Both sides of a second-order energy for a well between two plateaus

(a) A particle on the line has H = −d²/dx² + V with V = 2 tanh²x (ħ²/2m = 1). E₀ is its lowest energy. Put t = tanh x ∈ (−1, 1), so that t′ = 1 − t² and V = 2t², which tends to 2 on the left and 2 on the right. Adding εO to V, with O = t and small ε > 0, changes E₀ by ε⟨O⟩ − ε²χ to second order. Enclose χ.
(b) A particle on the line has H = −d²/dx² + V with V = 6 tanh²x (ħ²/2m = 1). Put t = tanh x ∈ (−1, 1), so that t′ = 1 − t² and V = 6t², which tends to 6 on the left and 6 on the right. The rest is as in (a).

Bounds are rounded outwards (lower ones down, upper ones up). Percentages come from the rounded numbers as printed.

(a) This is the Rosen–Morse problem, with the state φ = sech x and a gap Δ = 1 above it. Averaging over the normalized φ², (n + 2)⟨tⁿ⁺¹⟩ = n⟨tⁿ⁻¹⟩, so ⟨t⟩ = 0 and ⟨t²⟩ = 1/3. Then Q = O − ⟨O⟩ = t has the variance ⟨t²⟩ = 1/3, and χ = (Qφ, (H − E₀)⁻¹Qφ) ≤ ⟨Q²⟩/Δ = 1/3 < 0.334.

For any g let J = 2⟨gQ⟩ − ⟨g′²⟩, with g′ = dg/dx, and Rφ = Qφ − (H − E₀)gφ. Then ⟨R⟩ = 0 and χ − J = (Rφ, (H − E₀)⁻¹Rφ), so J ≤ χ ≤ J + ⟨R²⟩/Δ.

Take g = 5t/8, so that R = 5t³/2 − 3t/2. With ⟨t⁴⟩ = 1/5 and ⟨t⁶⟩ = 1/7 as well,
  ⟨gQ⟩ = ⟨5t²/8⟩ = 5/24
  ⟨g′²⟩ = ⟨25t⁴/64 − 25t²/32 + 25/64⟩ = 5/64 − 25/96 + 25/64 = 5/24
  ⟨R²⟩ = ⟨25t⁶/4 − 15t⁴/2 + 9t²/4⟩ = 25/28 − 3/2 + 3/4 = 1/7
so χ ≥ 5/12 − 5/24 = 5/24 > 0.208 and χ ≤ 5/24 + 1/7 = 59/168 < 0.352.

Take g = t³/2 + t/2, so that R = 9t⁵ − 10t³ + 2t. With ⟨t⁸⟩ = 1/9 and ⟨t¹⁰⟩ = 1/11 as well,
  ⟨gQ⟩ = ⟨t⁴/2 + t²/2⟩ = 1/10 + 1/6 = 4/15
  ⟨g′²⟩ = ⟨9t⁸/4 − 3t⁶ − t⁴/2 + t² + 1/4⟩ = 1/4 − 3/7 − 1/10 + 1/3 + 1/4 = 32/105
  ⟨R²⟩ = ⟨81t¹⁰ − 180t⁸ + 136t⁶ − 40t⁴ + 4t²⟩ = 81/11 − 20 + 136/7 − 8 + 4/3 = 29/231
so χ ≥ 8/15 − 32/105 = 8/35 > 0.228 and χ ≤ 8/35 + 29/231 = 409/1155 < 0.355.

So 0.228 ≤ χ ≤ 0.334, a gap of 42% of χ itself. Numerically (uncertified) χ ≈ 0.2500. On the same scale the lower bounds 0.208 and 0.228 miss it by 17% and 8.8%, and the upper bounds 0.334, 0.352 and 0.355 by 34%, 41% and 42%.

(b) This is the Rosen–Morse problem, with the state φ = sech²x and a gap Δ = 3 above it. Averaging over the normalized φ², (n + 4)⟨tⁿ⁺¹⟩ = n⟨tⁿ⁻¹⟩, so ⟨t⟩ = 0 and ⟨t²⟩ = 1/5. Then Q = O − ⟨O⟩ = t has the variance ⟨t²⟩ = 1/5, and χ = (Qφ, (H − E₀)⁻¹Qφ) ≤ ⟨Q²⟩/Δ = 1/15 < 0.0667.

Take g = t/4, so that R = 3t³/2 − t/2. With ⟨t⁴⟩ = 3/35 and ⟨t⁶⟩ = 1/21 as well,
  ⟨gQ⟩ = ⟨t²/4⟩ = 1/20
  ⟨g′²⟩ = ⟨t⁴/16 − t²/8 + 1/16⟩ = 3/560 − 1/40 + 1/16 = 3/70
  ⟨R²⟩ = ⟨9t⁶/4 − 3t⁴/2 + t²/4⟩ = 3/28 − 9/70 + 1/20 = 1/35
so χ ≥ 1/10 − 3/70 = 2/35 > 0.0571 and χ ≤ 2/35 + 1/105 = 1/15 < 0.0667.

Take g = t³/6 + t/4, so that R = 4t⁵ − 7t³/2 + t/2. With ⟨t⁸⟩ = 1/33 and ⟨t¹⁰⟩ = 3/143 as well,
  ⟨gQ⟩ = ⟨t⁴/6 + t²/4⟩ = 1/70 + 1/20 = 9/140
  ⟨g′²⟩ = ⟨t⁸/4 − t⁶/4 − 3t⁴/16 + t²/8 + 1/16⟩ = 1/132 − 1/84 − 9/560 + 1/40 + 1/16 = 31/462
  ⟨R²⟩ = ⟨16t¹⁰ − 28t⁸ + 65t⁶/4 − 7t⁴/2 + t²/4⟩ = 48/143 − 28/33 + 65/84 − 3/10 + 1/20 = 1/91
so χ ≥ 9/70 − 31/462 = 71/1155 > 0.0614 and χ ≤ 71/1155 + 1/273 = 326/5005 < 0.0652.

So 0.0614 ≤ χ ≤ 0.0652, a gap of 6.1% of χ itself. Numerically (uncertified) χ ≈ 0.06250. On the same scale the lower bounds 0.0571 and 0.0614 miss it by 8.6% and 1.8%, and the upper bounds 0.0667, 0.0667 and 0.0652 by 6.7%, 6.7% and 4.3%.